Delsarte–Yudin and Cohn–Woo three-point bounds for 11 axes on ℝP² with the inverse-cube repulsion 1/r³

N = 11 undirected axes in ℝ³ act as classical particles. Two at an angle θ have the distance r = sin θ. The energy E sums 1/r³ over all 55 pairs, and E₀ is its minimum.

Bounds are rounded outwards (lower ones down, upper ones up). The percentages that pairs and triples leave or close come from the printed bounds.

With t = cos²θ, a pair has f(t) = 1/(1 − t)^(3/2). The zonal polynomials of ℝP² are P₁ = (3t − 1)/2, P₂ = (35t² − 30t + 3)/8, P₃ = (231t³ − 315t² + 105t − 5)/16, P₄ = (6435t⁴ − 12012t³ + 6930t² − 1260t + 35)/128, … By the addition theorem, each structure factor S_k = 1 + (2/11) Σ_pairs P_k(t) is a sum of squares. For h = Σ c_k P_k,
E = 60.5 c₀ − 5.5 h(1) + Σ_pairs (f − h) + 5.5 Σ_(k≥1) c_k S_k,
so E₀ ≥ 60.5 c₀ − 5.5 h(1) if h ≤ f and c₁, c₂, … ≥ 0.

Where should h touch f? The uniform moments are ⟨t^j⟩ = 1/3, 1/5, 1/7, 1/9, … If S₁ to S_m vanished, a particle's 10 partners would have Σ t^j = 11⟨t^j⟩ − 1 = 8/3, 6/5, 4/7, 2/9, … up to j = m. Rule m, the Gauss or Radau quadrature for these sums, puts w partners at each root t of a polynomial. As f's derivatives are nonnegative, its Hermite interpolant there is an h ≤ f. Each has c_k ≥ 0, and proves E₀ ≥ 5.5 Σ w f. The last column is the rule's own 1 + Σ w P_(m+1)(t), which no real configuration can make negative. All entries are calculated from the unrounded t and w.
m | polynomial | t (w) | f(t) | lower bound | S_(m+1)
1 | 15t − 4 | 4/15 (10) | 1.592 | 87.5 | −2.1
2 | t(20t − 9) | 0 (4.07), 9/20 (5.93) | 1.000, 2.452 | 102.31 | −0.45
3 | 175t² − 90t + 3 | 0.036 (4.78), 0.478 (5.22) | 1.056, 2.655 | 103.951 | 2.6
At m = 4, the rule has a root outside (0, 1). Rule 3 has S₅ = 1.8, S₆ = −1.2, S₇ = 1.8, S₈ = 1.3, S₉ = 1.8. Imposing S_k ≥ 0 up to k = 16 gives 104.111.

For an explicit h of degree 3, round the nodes to 0.05, 0.05, 0.5, 0.5 (doubled where h is tangent). Calculated unrounded and shown to 5 decimals, f's divided differences are
order 0: 1.07998, 1.07998, 2.82843, 2.82843
order 1: 1.70523, 3.88544, 8.48528
order 2: 4.84493, 10.22186
order 3: 11.94874
h = 1.07998 + 1.70523(t − 0.05) + 4.84493(t − 0.05)² + 11.94874(t − 0.05)²(t − 0.5)
= 0.99189 + 1.84804t − 2.32432t² + 11.94874t³
= 2.85001 + 5.59372 P₁ + 3.19301 P₂ + 0.82762 P₃.
Here f − h = (t − 0.05)²(t − 0.5)² f⁽⁴⁾(ξ)/24 ≥ 0, h(1) = 12.46436 and E₀ ≥ 103.87.

Could real particles follow rule 3? Call its shells A, B. The polynomials ℓ_a = Σ ℓ_ak P_k that are 1 on shell a and 0 on the others are 0.3279 − 1.5062 P₁, 0.6721 + 1.5062 P₁. Sums of their products would be uniform averages, so a pair in shell c, at t, would carry 11 Σ ℓ_ak ℓ_bk P_k(t)/n_k − ℓ_a(1)δ_bc − ℓ_b(1)δ_ac triangles with the other sides a and b, where n_k = 1, 5 counts harmonics. The table uses the unrounded t and ℓ.
ab on c | Gram determinant (best signs) | count
AA on A | 0.906 | 1.312
AB on A | 0.499 | 2.473
BB on A | 0.188 | 2.742
AA on B | 0.499 | 2.269
AB on B | 0.188 | 2.516
BB on B | 0.227 | 1.699
The counts aren't all integers.

For three distinct particles x, y, z let u = x·y, v = x·z, p = y·z − uv and q = (1 − u²)(1 − v²). The zonal polynomials of the azimuths about x become Q₀ = 1, Q₁ = p, Q₂ = 2p² − q, Q₃ = 4p³ − 3pq, Q₄ = 8p⁴ − 8p²q + q², Q₅ = 16p⁵ − 20p³q + 5pq², … Averaged over triples, for i, j of the parity of k, M_k[i, j] = 9⟨u^i v^j Q_k⟩ + ⟨u^(i+j) (1 − u²)^k⟩ is positive semidefinite, by the same addition theorem, and the Gram determinant requires q ≥ p². A semidefinite program adds this up to total degree D, and interval arithmetic verifies its bound.
D | moments | nearest shells t (w) with w > 0.06, uncertified | lower bound | seconds
12 | 33 | 0 (2.6), 0.1 (2.3), 0.41 (0.8), 0.49 (4.3) | 104.195 | 0.3
16 | 63 | 0 (2.1), 0.05 (2.2), 0.24 (0.7), 0.41 (1.7), 0.51 (3.3) | 104.4977 | 1.8
20 | 107 | 0 (1.2), 0.02 (2.5), 0.14 (1), 0.38 (1.8), 0.51 (3.5) | 104.5291 | 4.4
24 | 168 | …, 0.02 (2.2), 0.13 (0.9), 0.32 (0.8), 0.43 (1.6), 0.52 (3) | 104.5471 | 41

The best of 1000 numerical descents has, numerically, the point group D5d, 3 kinds of site (5 + 5 + 1) and the Delaunay coordinations 5 (×6), 6 (×5). Its pairs lie at t = 0.005 (×10), 0.006 (×5), 0.042 (×5), 0.114 (×5), 0.311 (×5), 0.418 (×5), 0.489 (×5), 0.502 (×10), 0.539 (×5), where f = 1.008, 1.008, 1.066, 1.199, 1.748, 2.253, 2.735, 2.849, 3.191 (at the unrounded t). Its verified energy gives 104.5471 ≤ E₀ ≤ 104.5772. Pairs alone leave 0.45% of the upper bound. Triples close 18.0% of that at D = 12, 82.9% at D = 16, 89.7% at D = 20 and 93.5% at D = 24, leaving 0.029%.

At D = 16 the gain over pairs (uncertified) falls to 43% without M₁, 49% without M₂, 65% without M₃ and 86% without M₄. It stays above 95% without any one of q ≥ p², M₀ and M₅. These tests don't cover the other constraints. At D = 24, S₁ to S₇ are 0.00010, 0.00089, 0.027, 2.7, 0.98, 0.17, 0.76 in the relaxed optimum and 5.2×10⁻⁵, 0.00045, 0.034, 2.7, 0.99, 0.19, 0.72 in the trial. No pair's slack can exceed the gap, so interval bounds on it show that a ground state has every r ≥ 0.45.